Saturation field of competing exchange on a four-coordinated trigonal net, J = (1, 1, −1)

Spins 1/2 sit on an infinite four-coordinated trigonal net. Its 3D cell has twelve sites (A1 to A12), and A11(1,1,−1) is A11 shifted by (1,1,−1) cells. Each cell's 24 bonds form three symmetry classes:
class 1, J₁ = 1: A1–A4, A1–A8, A2–A3, A2–A12, A3–A5, A4–A6, A5–A9, A6–A7, A7–A10, A8–A10, A9–A11, A11–A12 (making hexagons)
class 2, J₂ = 1: A1–A11(1,1,−1), A2–A6(0,1,1), A3–A7(1,1,0), A4–A12(1,0,0), A5–A10(1,0,1), A8–A9(0,1,0) (making dimers)
class 3, J₃ = −1: A1–A2, A3–A4(0,0,1), A5–A6, A7–A9(0,0,−1), A8–A12(0,0,−1), A10–A11 (making dimers)
H = Σ J Sᵢ·Sⱼ − h Σ Sᶻᵢ counts each bond once, with ħ = 1. Bound h*, the least h at which the fully polarized state is a ground state.

Bounds are rounded outwards (lower ones down, upper ones up), and a tiny safety margin can shift even round values. Gaps come from the printed bounds.

Let p₁, p₂, p₃ average the singlet projector Π = 1/4 − S·S by class, and n average ν = 1/2 − Sᶻ. A cell's energy exceeds the polarized state's by −12p₁ − 6p₂ + 6p₃ + 12hn. Since 0 ≤ Πᵢⱼ ≤ νᵢ + νⱼ, and the antiferromagnetic couplings sum to 3 at A1, h* ≤ 3.

Give a magnon, or one flipped spin, the amplitudes u = −3, −3, 3, 2, −2, −3, 3, 3, 3, −2, −3, 2 on A1, A2, A3, A4, A5, A6, A7, A8, A9, A10, A11, A12, changing sign with each step along the second axis. A bond's Π is then (Δu)²/2, and by class Σ(Δu)² is 8 × 5² + 4 × 6² = 344, 4 × 6² = 144 and 4 × 1² = 4. So h* ≥ (344 + 144 − 4)/(2 × 88) = 11/4 = 2.75.

Each of these optimized states lies below the polarized one for h under its entry, by interval arithmetic.
state | h* ≥
one magnon, with Bloch phases (120°, 120°, 60°) per cell | 2.931
24 unentangled spins, repeated by (1,2,0) (1,0,0) (0,0,1), with n = 0.03 | 2.650
one 16-site and one 8-site cluster, repeated by (1,2,0) (1,0,0) (0,0,1), with n = 0.05 | 2.651
one 16-site and one 8-site cluster joined by six 4-site gates, repeated by (1,2,0) (1,0,0) (0,0,1), with n = 0.06 | 2.653
A search for compact bound states of two, three or four magnons found none that beats one magnon.

Spread the coefficients of −12p₁ − 6p₂ + 6p₃ + 12hn over a cluster to make an operator W, perhaps with added terms whose weights cancel over equivalent places. If W ≥ 0, then summing its symmetry copies shows that no state lies below the polarized one, so h* ≤ h. Here are five of 50 clusters tried with tuned weights, each the best trade-off of bound and simplicity in its size range:
I, a class-2 bond with two of its six neighbours and two further sites: A1, A11(1,1,−1), A2, A10(1,1,−1), A3, A7(1,1,−1)
II, a hexagon with two of its twelve neighbours: A1, A2, A6(0,1,1), A7(0,1,1), A9(0,1,0), A8, A4, A10(0,1,1)
III, a hexagon with four of its twelve neighbours: A1, A2, A3, A5, A6, A4, A7, A12, A10(1,0,1), A11(1,1,−1)
IV, a hexagon with six of its twelve neighbours: A1, A2, A3, A5, A6, A4, A8, A9, A7, A12, A12(1,0,0), A7(1,1,0)
V, a class-2 bond with its six neighbours and six further sites: A1, A11(1,1,−1), A4, A9(1,1,−1), A8, A12(1,1,−1), A2, A10(1,1,−1), A3(0,0,−1), A7(1,1,0), A3, A7(1,1,−1), A12(0,0,−1), A8(1,1,0)
The table has the best h at which a search by Newton's method certified each, to 0.001, with the number of free weights in brackets.
cluster | sites | equal weights | tuned weights | added pair terms | added three-site terms | gap relative to 2.931 | seconds
I | 6 | 3.001 | 3.001 (2) | none free | none free | 2.4% | 0.5
II | 8 | 3.343 | 3.001 (4) | 3.001 (6) | none free | 2.4% | 0.7
III | 10 | 3.304 | 3.001 (6) | 3.001 (14) | 3.001 (26) | 2.4% | 0.9
IV | 12 | 4.252 | 3.001 (8) | 3.001 (34) | not run | 2.4% | 2
V | 14 | 4.837 | 3.001 (11) | 3.001 (35) | not run | 2.4% | 22

At h = 3.01, number the sites of I from 1 to 6 and share out these weights evenly:
Π, class 1, total −12: −12 over 3–5, 4–6
Π, class 2, total −6: −6 over 1–2
Π, class 3, total 6: 6 over 1–3, 2–4
ν, total 36.12: 12.12 over 1, 2; 12 over 3, 4; 12 over 5, 6
With 1 to 6 flipped spins, W's lowest levels are 0.020, 0.38, 1.3, 12, 24, 36. Interval Cholesky factorization proves W ≥ 0.019 outside the polarized state, where it vanishes, so h* ≤ 3.01. The table's 3.001 comes from a separate certificate at that h, with equal weights.

No cluster here improves on the 3 found by hand. So 2.931 ≤ h* ≤ 3.000. No state tried beats the single magnon's 2.931, but the bounds leave room for one.